Closed-form bounds for a C₁₄H₁₄ non-Kekulé diradical with one hexagon in the Hubbard model

The molecule is C₁₄H₁₄, with the SMILES [CH2]C(=CC=C)C=C1C=CC([CH2])=CC1=C. Its 14 carbons, numbered in that order, have one π orbital each, and the 14 bonds are 1–2–3–4–5, 6–7–8–9–10–11, 12–13–14, 2–6, 7–13 and 10–12. The Hamiltonian is H = −t Σ hᵢⱼ + U Σ nᵢ↑nᵢ↓, where hᵢⱼ = Σσ (c†ᵢσ cⱼσ + h.c.) hops along a bond. Here t = 1 and U = 2, so energies are in units of t.

We bracket E₀, the lowest energy of this finite lattice model with 14 π electrons, from the bond graph and its spectrum. Working figures are rounded, while bounds come from interval arithmetic.

Bounds are rounded outwards (lower ones down, upper ones up), and working figures to the nearest. Gaps and percentages come from the printed bounds.

The graph is bipartite, with the seven atoms 1, 3, 5, 6, 8, 10 and 13 on one sublattice and seven on the other, so by Lieb's theorem the ground state has spin 0. Its adjacency matrix A has two zero eigenvalues, and the others are ±x, where y = x² solves y⁶ − 14y⁵ + 73y⁴ − 178y³ + 207y² − 99y + 9 = 0. So x = 2.2933, 1.9191, 1.4999, 1.2436, 1.0701 and 0.3415. Dropping the repulsion gives E₀ ≥ −2Σx ≥ −16.735.

Langer and Mattis's bound splits H − 7 by spin, into two copies of Tσ + 0.5Σsᵢ(nᵢσ − ½), where Tσ is one spin's hopping and sᵢ = 2nᵢ,−σ − 1 = ±1 is conserved. With s the diagonal matrix of those signs, each is at least −½tr√(A² + 0.25 − 0.5(As + sA)). Changing sign on one sublattice reverses only the last term, so by concavity it can be dropped:
E₀ ≥ 7 − tr√(A² + 0.25) ≈ 7 − 2(2.3472 + 1.9832 + 1.5810 + 1.3404 + 1.1811 + 0.6055) − 2×0.5 = −12.0768, and the certified bound is E₀ ≥ −12.077.

Counting closed walks avoids the eigenvalues. From tr A² = 28, Jensen's inequality gives E₀ ≥ 7 − 14√(2 + 0.25) ≥ −14.000. The graph has 14 bonds, 18 two-bond paths, 20 three-bond paths, four three-armed stars and one 6-cycle, so tr A⁴ = 2×14 + 4×18 = 100 and tr A⁶ = 2×14 + 12×18 + 6×20 + 12×4 + 12×1 = 424. The Gauss rule with these moments of y = x² has nodes at the roots of 77y² − 392y + 234, 0.6906 and 4.4003, with weights 9.0585 and 4.9415. It can only overestimate √(y + 0.25), whose fourth derivative is negative, so E₀ ≥ −12.442, which recovers 81% of the 1.923 that Jensen lost.

For upper bounds, let the two spins fill the negative levels of −A with opposite staggered potentials ±Δ. At Δ = 0.5, with ω = √(x² + Δ²), each eigenvalue ±x contributes −x²/ω to the hopping energy and Δ/ω to the total staggered moment.

x | eigenvalues | ω | x²/ω | Δ/ω
2.2933 | 2 | 2.3472 | 2.2406 | 0.2130
1.9191 | 2 | 1.9832 | 1.8571 | 0.2521
1.4999 | 2 | 1.5810 | 1.4230 | 0.3163
1.2436 | 2 | 1.3404 | 1.1538 | 0.3730
1.0701 | 2 | 1.1811 | 0.9695 | 0.4233
0.3415 | 2 | 0.6055 | 0.1926 | 0.8258
0.0000 | 2 | 0.5000 | 0.0000 | 1.0000

The hopping energy is −15.6732, and the moment per atom is m = 0.48621. Each atom's double occupancy is (1 − mᵢ²)/4, and uneven moments only lower the total, so this spin-density wave's repulsion is at most 7(1 − m²) ≈ 5.3452, and E₀ ≤ −10.328. A self-consistent unrestricted determinant reaches −10.491, with |n↑ − n↓| = 0.71 (11), 0.70 (1, 14), 0.61 (5), 0.51 (3), 0.48 (6), 0.47 (12), 0.35 (9), 0.32 (4), 0.31 (8), 0.28 (7), 0.27 (2), 0.26 (13) and 0.25 (10) on the atoms in brackets.

A product of singlets puts the six-electron ground state on the hexagon {7, 8, 9, 10, 12, 13} (at most −5.4094) and the two-electron one on 2–6 and 4–5 (1 − √5 = −1.2361 each), and leaves one electron on each of atoms 1, 3, 11 and 14. The other six bonds average to zero, so E₀ ≤ −7.881.

With the unrestricted determinant, −12.077 ≤ E₀ ≤ −10.491, a gap of 15% of that state's binding energy from separate atoms. The ground state is also a trial state at any other U′, with energy E₀ + (U′ − 2)D, where D = Σ⟨nᵢ↑nᵢ↓⟩. Langer and Mattis's bound is −16.735 at U′ = 0 and −7.254 at U′ = 6, so (−7.254 + 10.491)/4 ≤ D ≤ (−10.491 + 16.735)/2. The mean double occupancy D/14 therefore lies between 0.057 and 0.223.